³³S in Elliott's model with Majorana exchange and spin–orbit coupling: Casimir bounds

³³S is modelled as eight protons and nine neutrons in the sd shell, a finite basis of six oscillator orbitals, outside ¹⁶O. In MeV,
H = −0.05 Q·Q − M − Σl·s,
where Q = Σ √(16π/5) r²Y₂ is Elliott's quadrupole operator within the shell (oscillator length 1), M sums the exchange of positions over all pairs, and Σl·s is the spin–orbit coupling. Bound the ground-state energy E.

Bounds are rounded outwards (lower ones down, upper ones up). Gaps come from the printed numbers.

E is at least the sum of the terms' separate minima, which group theory bounds. Q·Q = 4C − 3L(L + 1) ≤ 4C, with the SU(3) Casimir C = λ² + μ² + λμ + 3λ + 3μ. The orbital symmetry is a Young diagram of 17 boxes, with at most four columns (for the four spin–isospin states). Its greatest C comes from giving its rows to orbitals (n_z, n_x, n_y) in an extreme order, with λ = Σ(n_z − n_x) and μ = Σ(n_x − n_y). For [4 4 4 4 1],
4·(2,0,0) + 4·(1,1,0) + 4·(1,0,1) + 4·(0,2,0) + (0,1,1) = (16, 13, 5), so (λ, μ) = (3, 8) and C = 130.
M is fixed by the diagram, as pairs in a row minus pairs in a column: 24 − 28 = −4.
The best eight of the ten diagrams are:
diagram | quanta | (λ, μ) | C | M | −0.2 C − M
[4 4 4 4 1] | (16, 13, 5) | (3, 8) | 130 | −4 | −22
[4 4 4 3 2] | 4·(2,0,0) + 4·(1,1,0) + 4·(0,2,0) + 3·(1,0,1) + 2·(0,1,1) = (15, 14, 5) | (1, 9) | 121 | −7 | −17.2
[4 4 4 3 1 1] | 4·(2,0,0) + 4·(1,1,0) + 4·(0,2,0) + 3·(1,0,1) + (0,1,1) + (0,0,2) = (15, 13, 6) | (2, 7) | 94 | −9 | −9.8
[4 4 3 3 3] | 4·(2,0,0) + 4·(1,1,0) + 3·(1,0,1) + 3·(0,2,0) + 3·(0,1,1) = (15, 13, 6) | (2, 7) | 94 | −10 | −8.8
[4 4 4 2 2 1] | 4·(2,0,0) + 4·(1,1,0) + 4·(0,2,0) + 2·(1,0,1) + 2·(0,1,1) + (0,0,2) = (14, 14, 6) | (0, 8) | 88 | −11 | −6.6
[4 4 3 3 2 1] | 4·(2,0,0) + 4·(1,1,0) + 3·(1,0,1) + 3·(0,2,0) + 2·(0,1,1) + (0,0,2) = (15, 12, 7) | (3, 5) | 73 | −13 | −1.6
[4 4 3 2 2 2] | 4·(2,0,0) + 4·(1,1,0) + 3·(1,0,1) + 2·(0,2,0) + 2·(0,1,1) + 2·(0,0,2) = (15, 10, 9) | (5, 1) | 49 | −16 | 6.2
[4 3 3 3 3 1] | 4·(2,0,0) + 3·(1,1,0) + 3·(1,0,1) + 3·(0,2,0) + 3·(0,1,1) + (0,0,2) = (14, 12, 8) | (2, 4) | 46 | −17 | 7.8

Next, l·s is 1 in d5/2, 0 in s1/2 and −3/2 in d3/2. Filling in that order with protons and with neutrons, Σl·s ≤ [6·1 + 2·0] + [6·1 + 2·0 + 1·(−3/2)] = 21/2. Together, E ≥ −22 − 1·(21/2) = −32.5 MeV.

The density-matrix conditions DQG (⟨O†O⟩ ≥ 0 for O quadratic in the nucleon operators) and T1, T2 (⟨O†O + OO†⟩ ≥ 0 for cubic O), averaged over isospin with ⟨T²⟩ ≥ 3/4, treat the terms together. The caps Q·Q ≤ 520, M ≤ −4 and Σl·s ≤ 21/2 can be added to them. Gaps to the best upper bound are shares of the quadrupole energy's cap, 26 MeV, and the relaxations' means are uncertified.
method | bound | gap | ⟨Q·Q⟩ | ⟨M⟩ | ⟨Σl·s⟩ | time
separate minima | ≥ −32.50 | 38% | – | – | – | –
DQG | ≥ −29.53 | 26% | 620.81 | −2.74 | 1.22 | 80 ms
DQG, caps | ≥ −26.12 | 13% | 520.00 | −4.00 | 4.12 | 80 ms
DQG, T1, T2 | ≥ −26.81 | 16% | 568.81 | −2.88 | 1.24 | 0.7 s
DQG, T1, T2, caps | ≥ −25.40 | 10% | 520.00 | −4.00 | 3.39 | 0.8 s
Hartree–Fock | ≤ −19.57 | – | 445.53 | −4.28 | 1.57 | 0.2 s
diagonalization | ≤ −22.71 | – | 503.87 | −4.25 | 1.78 | 3 s

The DQG optimum exceeds Q·Q's cap by 100.81 and M's cap by 1.26. Adding one cap alone raises its bound to −26.15 for Q·Q and −28.12 for M, and the other changes nothing to these digits. With T1 and T2, the optimum exceeds Q·Q's cap by 48.81 and M's cap by 1.12. In the best trial state, the terms fall short of their caps by 0.05·(520 − 503.87) ≈ 0.81 MeV (Q·Q), 1·(−4 − (−4.25)) ≈ 0.25 MeV (M) and 1·(10.5 − 1.78) ≈ 8.72 MeV (Σl·s). In all, −25.40 ≤ E ≤ −22.71 MeV, with the lower bound from the row for DQG, T1, T2 and caps, whose own certificate isn't printed. Since no other term can pass its cap, the ground state has ⟨Q·Q⟩ ≥ (22.71 − 1·(−4) − 1·(21/2))/0.05 ≥ 324.